Weighted clusters for the spin-1/2 XY model on the pendant-spin fluorite net, J = (1, 1, 1), Δ = 0

Spins 1/2 sit on the infinite fluorite net with one extra site hanging from every site. Its 3D cell has six sites (A, B1, B2, C, D1, D2), and B1(−1,0,0) is B1 shifted by (−1,0,0) cells. Each cell's eleven bonds form three symmetry classes:
class 1, J₁ = 1: A–B1, A–B1(−1,0,0), A–B1(0,−1,0), A–B1(0,0,1), A–B2, A–B2(1,0,0), A–B2(0,1,0), A–B2(0,0,−1) (making a connected net)
class 2, J₂ = 1: A–C (to the pendant sites, making dimers)
class 3, J₃ = 1: B1–D2, B2–D1 (to the pendant sites, making dimers)
H = Σ J (SˣᵢSˣⱼ + SʸᵢSʸⱼ + Δ SᶻᵢSᶻⱼ) counts each bond once, with Δ = 0 and ħ = 1. Bound the ground-state energy per site, e.

Bounds are rounded outwards (lower ones down, upper ones up). Unless stated otherwise, gaps and percentages come from the printed numbers.

Let t₁, t₂, t₃ be the means of ⟨SˣSˣ + SʸSʸ⟩ over each class and z₁, z₂, z₃ those of ⟨SᶻSᶻ⟩ over each class. Then e = (4/3)t₁ + (1/6)t₂ + (1/3)t₃. One bond splits by its total Sᶻ, with levels −0.5, 0.5, 0. Term by term, e ≥ −(11/6) × 0.5 > −0.9167.

Any state bounds e from above. These repeat a unit along the given cell vectors, perhaps with commuting or disjoint gates on top, so that interval arithmetic can evaluate them on the infinite lattice.
optimized unit | repeated by | e ≤
six unentangled spins | (1,0,0) (0,1,0) (0,0,1) | −0.4583
six spins with 11 commuting gates exp(−iθSᶻSᶻ), one a bond, in local axes | (1,0,0) (0,1,0) (0,0,1) | −0.4847
one 16-site and one 8-site cluster | (1,0,0) (1,−2,0) (0,1,2) | −0.4773
one 16-site and one 8-site cluster joined by three 4-site gates | (1,1,1) (1,0,2) (1,−1,−1) | −0.4818

For Anderson's cluster bound, spread one cell's total couplings, 8 for t₁, 1 for t₂, 2 for t₃, 0 for z₁, 0 for z₂ and 0 for z₃, over the matching terms in a cluster, to make an operator W. Averaged over its symmetry copies, ⟨W⟩ = 6e in the ground state, so e ≥ λ/6 for its lowest eigenvalue λ. The weights can be tuned, and other terms added with weights that cancel over equivalent places, since neither changes that average. These are six of 32 clusters tried with tuned weights, each the best trade-off of bound and simplicity in its size range, except V, picked as a weaker contrast:
I, a class-1 bond with three of its twelve neighbours and one further site: A, B1, C, D2, B2, D1
II, a class-1 bond with six of its twelve neighbours: A, B1, C, D2, B2, A(1,0,0), A(0,1,0), A(0,0,−1)
III, B1 with its five neighbours and four further sites: B1, A, D2, C, A(1,0,0), A(0,1,0), A(0,0,−1), B2(1,0,0), B2(0,1,0), B2(0,0,−1)
IV, a class-1 bond with nine of its twelve neighbours and one further site: A, B1, C, D2, B2, D1, B2(1,0,0), B2(0,1,0), B2(0,0,−1), B1(−1,0,0), B1(0,−1,0), B1(0,0,1)
V, a class-1 square with eight of its 20 neighbours: A, B1, A(1,0,0), B2(1,0,0), D2, D1(1,0,0), C, C(1,0,0), A(0,1,0), A(0,0,−1), A(1,−1,0), A(1,0,1)
VI, A with its nine neighbours and four further sites: A, B1, B2, B1(−1,0,0), B1(0,−1,0), B1(0,0,1), C, B2(1,0,0), B2(0,1,0), B2(0,0,−1), D1, A(−1,0,0), A(0,−1,0), A(0,0,1)

The table has certified lower bounds on e, with the number of free weights in brackets. The gap is from a row's best bound to the best trial state's energy, relative to that energy's magnitude, 0.4847.
cluster | sites | bonds by class | equal weights | tuned weights | added pair terms | added four-site terms | gap | seconds
I | 6 | 2+1+2 | −0.5964 | none free | none free | none free | 23% | 0.1
II | 8 | 5+1+1 | −0.5517 | −0.5360 (4) | −0.5351 (10) | −0.5351 (38) | 10% | 0.9
III | 10 | 10+1+1 | −0.5608 | −0.5237 (6) | −0.5229 (12) | −0.5228 (100) | 7.9% | 4
IV | 12 | 8+1+2 | −0.5363 | −0.5148 (2) | −0.5104 (10) | −0.5100 (178) | 5.2% | 14
V | 12 | 8+2+2 | −0.5290 | −0.5235 (2) | −0.5197 (10) | not run | 7.2% | 1
VI | 14 | 14+1+1 | −0.5455 | −0.5098 (10) | −0.5036 (36) | not run | 3.9% | 19
On VI, tuned weights close 59% of the gap from −0.5455 and added pair terms 10%.

Number the sites of VI from 1 to 14. Each row's terms share its weight evenly.
for | terms | equal weight | mean in a ground state of that W | tuned weight
t₁ | 1–2 | 4/7 | −0.277 | 0.2
t₁ | 1–3 | 4/7 | −0.182 | 4.6
t₁ | 1–4, 1–5, 1–6 | 12/7 | −0.227 | 1.1
t₁ | 1–8, 1–9, 1–10 | 12/7 | −0.277 | 0.7
t₁ | 3–12, 3–13, 3–14 | 12/7 | −0.193 | 1.9
t₁ | 4–12, 5–13, 6–14 | 12/7 | −0.391 | −0.5
t₂ | 1–7 | 1 | −0.305 | 1
t₃ | 3–11 | 2 | −0.420 | 2
z₁ | 1–2 | 0 | −0.029 | 0.4
z₁ | 1–3 | 0 | −0.010 | −3.5
z₁ | 1–4, 1–5, 1–6 | 0 | −0.021 | 0.9
z₁ | 1–8, 1–9, 1–10 | 0 | −0.029 | 1.4
z₁ | 3–12, 3–13, 3–14 | 0 | −0.019 | 0.3
z₁ | 4–12, 5–13, 6–14 | 0 | −0.143 | 0.5
z₂ | 1–7 | 0 | −0.056 | 0
z₃ | 3–11 | 0 | −0.171 | 0
Equal weights let t₁ be −0.391 on 4–12 but −0.182 on the equivalent 1–3. Tuning gives these two terms the weights −0.17 and 4.6, and both means become −0.261 in a mixture of the tuned W's lowest states. For total Sᶻ = 0, 1, 2, 3, 4, W's lowest levels are −3.0586, −3.0594, −3.0580, −3.0273, −2.9212, and no other sector goes below the least of them. With these rounded weights, interval Cholesky factorization proves W ≥ −3.0595, so e ≥ −0.5100. The table's −0.5098 comes from a separate certificate, with the weights tuned to seven decimals.

That optimum still tells apart operators that the lattice makes equivalent. Added terms equalize the sets (a), (b) and (c) in turn, each the best of up to four tried, using six of the 26 further free weights.
set | added terms | mean just before its turn | weight
(a) | SˣSˣ + SʸSʸ on 2–4, 2–5, 2–6 | 0.263 | 0.39
(a) | SˣSˣ + SʸSʸ on 3–8, 3–9, 3–10 | 0.236 | −1.17
(a) | SˣSˣ + SʸSʸ on 4–5, 4–6, 5–6 | 0.269 | 0.4
(a) | SˣSˣ + SʸSʸ on 8–9, 8–10, 9–10 | 0.264 | 0.38
(b) | SˣSˣ + SʸSʸ on 2–8, 2–9, 2–10 | 0.268 | 0.38
(b) | SˣSˣ + SʸSʸ on 3–4, 3–5, 3–6 | 0.241 | −1.16
(b) | SˣSˣ + SʸSʸ on 4–9, 4–10, 5–8, 5–10, 6–8, 6–9 | 0.270 | 0.78
(c) | SˣSˣ + SʸSʸ on 2–3 | 0.244 | −0.39
(c) | SˣSˣ + SʸSʸ on 4–8, 5–9, 6–10 | 0.308 | 0.39
The 16 earlier weights are now 0.54, 2.79, 1.66, 1.63, 1.36, 0.02, 1, 2, 0.03, −1.45, 0.03, 0.08, 1.36, −0.05, 0, 0. With this rounding, W ≥ −3.0326, so e ≥ −0.5055, a gain of 0.0045. With unrounded weights, the three steps bring 28%, 31% and 42% of the gain (101% in all, owing to rounding). The table's −0.5036 comes from a separate certificate, with all 36 free weights tuned to seven decimals.

The best lower bound is the table's entry for VI with added pair terms, whose certificate isn't printed. So −0.5036 ≤ e ≤ −0.4847, which is 0.0264 to 0.0453 below the unentangled state's −0.4583. Quantum Monte Carlo on 1296 sites at temperature 1/40 gives an uncertified −0.4875 ± 0.0002, 85% of the way from the lower bound to the upper.
uncertified mean | optimum of cluster VI | best trial state | difference × coefficient in e
t₁ | −0.2638 | −0.2521 | 0.0156
t₂ | −0.2857 | −0.2725 | 0.0022
t₃ | −0.3126 | −0.3097 | 0.0010
z₁ | −0.0237 | −0.0194 | 0.0000
z₂ | −0.0378 | −0.0298 | 0.0000
z₃ | −0.0649 | −0.0621 | 0.0000
The last column adds up to 0.0188, which differs from cluster VI's gap of 0.0189 owing to rounding.

Retuning cluster IV, without added terms, at other values of Δ gives these bounds, beside some of its uncertified means:
Δ | e ≥ | z₁ | z₂ | z₃
−0.6 | −0.4770 | −0.02 | −0.02 | −0.05
−0.4 | −0.4881 | −0.02 | −0.03 | −0.07
−0.2 | −0.5005 | −0.03 | −0.03 | −0.08
0.2 | −0.5311 | −0.03 | −0.03 | −0.12
0.4 | −0.5500 | −0.04 | −0.03 | −0.14
0.8 | −0.5995 | −0.06 | −0.06 | −0.18
Used as a trial state at another Δ, the original ground state has energy e + ((4/3)z₁ + (1/6)z₂ + (1/3)z₃)(Δ), which can't be below that row's bound. Since e ≤ −0.4847, Δ = 0.8 gives (4/3)z₁ + (1/6)z₂ + (1/3)z₃ ≥ (−0.5995 + 0.4847)/0.8 ≥ −0.144 and Δ = −0.6 gives (4/3)z₁ + (1/6)z₂ + (1/3)z₃ ≤ (−0.4770 + 0.4847)/(−0.6) ≤ −0.012.